Delsarte–Yudin bounds for 33 axes on ℝP² with the dome-shaped repulsion max(0, 1 − (r/0.8)²)²

N = 33 undirected axes in ℝ³ act as classical particles. Two at an angle θ have the distance r = sin θ. The energy E sums max(0, 1 − (r/0.8)²)² over all 528 pairs, and E₀ is its minimum. Particles may coincide.

Bounds are rounded outwards (lower ones down, upper ones up). Gaps and the slack on the trial come from the printed bounds, and shares of the slack are rounded so that they add up.

Write max(0, 1 − (r/0.8)²)² as f(t), with t = cos²θ. The zonal polynomials of ℝP² are P₁ = (3t − 1)/2, P₂ = (35t² − 30t + 3)/8, P₃ = (231t³ − 315t² + 105t − 5)/16, P₄ = (6435t⁴ − 12012t³ + 6930t² − 1260t + 35)/128, P₅ = (46189t⁵ − 109395t⁴ + 90090t³ − 30030t² + 3465t − 63)/256, … By the addition theorem, each structure factor S_k = 1 + (2/33) Σ_pairs P_k(t) is a sum of squares. For h = Σ c_k P_k,
E = 544.5 c₀ − 16.5 h(1) + Σ_pairs (f − h) + 16.5 Σ_(k≥1) c_k S_k,
so E₀ ≥ 544.5 c₀ − 16.5 h(1) if h ≤ f and c₁, c₂, … ≥ 0. Numerically f = 0.117 + 0.437 P₁ + 0.367 P₂ + 0.108 P₃ − 0.0282 P₄ − 0.0115 P₅ + 0.0130 P₆ + … The negative P₄ term rules out h = f.

Linear programs find h, and interval arithmetic proves h ≤ f. The dual optimum (uncertified) gives a particle w partners at each contact point t, and its first negative S_k shows the least degree worth trying next. Up to degree 1 nothing beats h = 0 noticeably.
degree | t (w) with w ≥ 0.01 | f(t) | lower bound | next S_k ≤ −0.002 (k ≤ 30) | seconds
2 | 0 (14.1), 0.56 (17.9) | 0, 0.098 | 28.7 | S₃ = −8.3 | 0.04
3 | 0.007 (12.2), 0.436 (17.6), 1 (2.3) | 0, 0.014, 1 | 41.33 | S₅ = −0.019 | 0.06
5 | 0.007 (12.2), 0.437 (17.6), 1 (2.3) | 0, 0.014, 1 | 41.33 | – | 0.05

The best of 300 descents puts the particles on 11 sites, to within r = 0.02: 1 site holding 4, 9 sites holding 3 and 1 site holding 2. Between sites t runs from 0 to 0.6. Its S_k start 0.017, 0.011, 0.080, 9.0, 1.8, 0.72. Its verified energy gives 41.33 ≤ E₀ ≤ 42.90. Random positions average 62.04, so the correlation energy (the amount that the upper bound saves) is 19.14. Relative to the correlation energy, the gap is 74% at degree 2, 8.2% at 3 and 8.2% at 5.

A short certificate is exactly
h = 0.10609 + 0.4141 P₁ + 0.3647 P₂ + 0.1151 P₃,
with h ≤ f proved on 9 subintervals. It has h(1) = 0.99999 against f(1) = 1, so E₀ ≥ 41.26. Its slack on the trial is 1.64. From unrounded values, the S_k supply 20.3% of that, including S₁ (7.1%), S₂ (3.9%) and S₃ (9.3%). The table shares out the rest, assigning the trial's pairs to the nearest local minimum of f − h.
t | P₁, P₂, P₃ | f | h | pairs | share of slack
0.007 | −0.49, 0.349, −0.268 | 0 | −0.00014 | 218 | 13.9%
0.436 | 0.154, −0.428, 0.003 | 0.01410 | 0.01398 | 276 | 65.8%
1 | 1, 1, 1 | 1.00000 | 0.99999 | 34 | under 0.1%

The same h gives E₀ ≥ 0.053045N² − 0.499995N for every N.
N | lower | trial's sites × occupancy | upper
31 | 35.47 | 9×3 + 2×2 | 36.87
32 | 38.31 | 10×3 + 1×2 | 39.74
33 | 41.26 | 1×4 + 9×3 + 1×2 | 42.90
34 | 44.32 | 2×4 + 8×3 + 1×2 | 46.09
35 | 47.48 | 3×4 + 7×3 + 1×2 | 49.51

Must particles come close? If all pairs have r ≥ r₀, h ≤ f is only needed there, and degree 30 gives E ≥ 41.46 for r₀ = 0.05, E ≥ 42.13 for r₀ = 0.1 and E ≥ 44.00 for r₀ = 0.2. The last exceeds the upper bound, so every ground state has a pair with r < 0.2.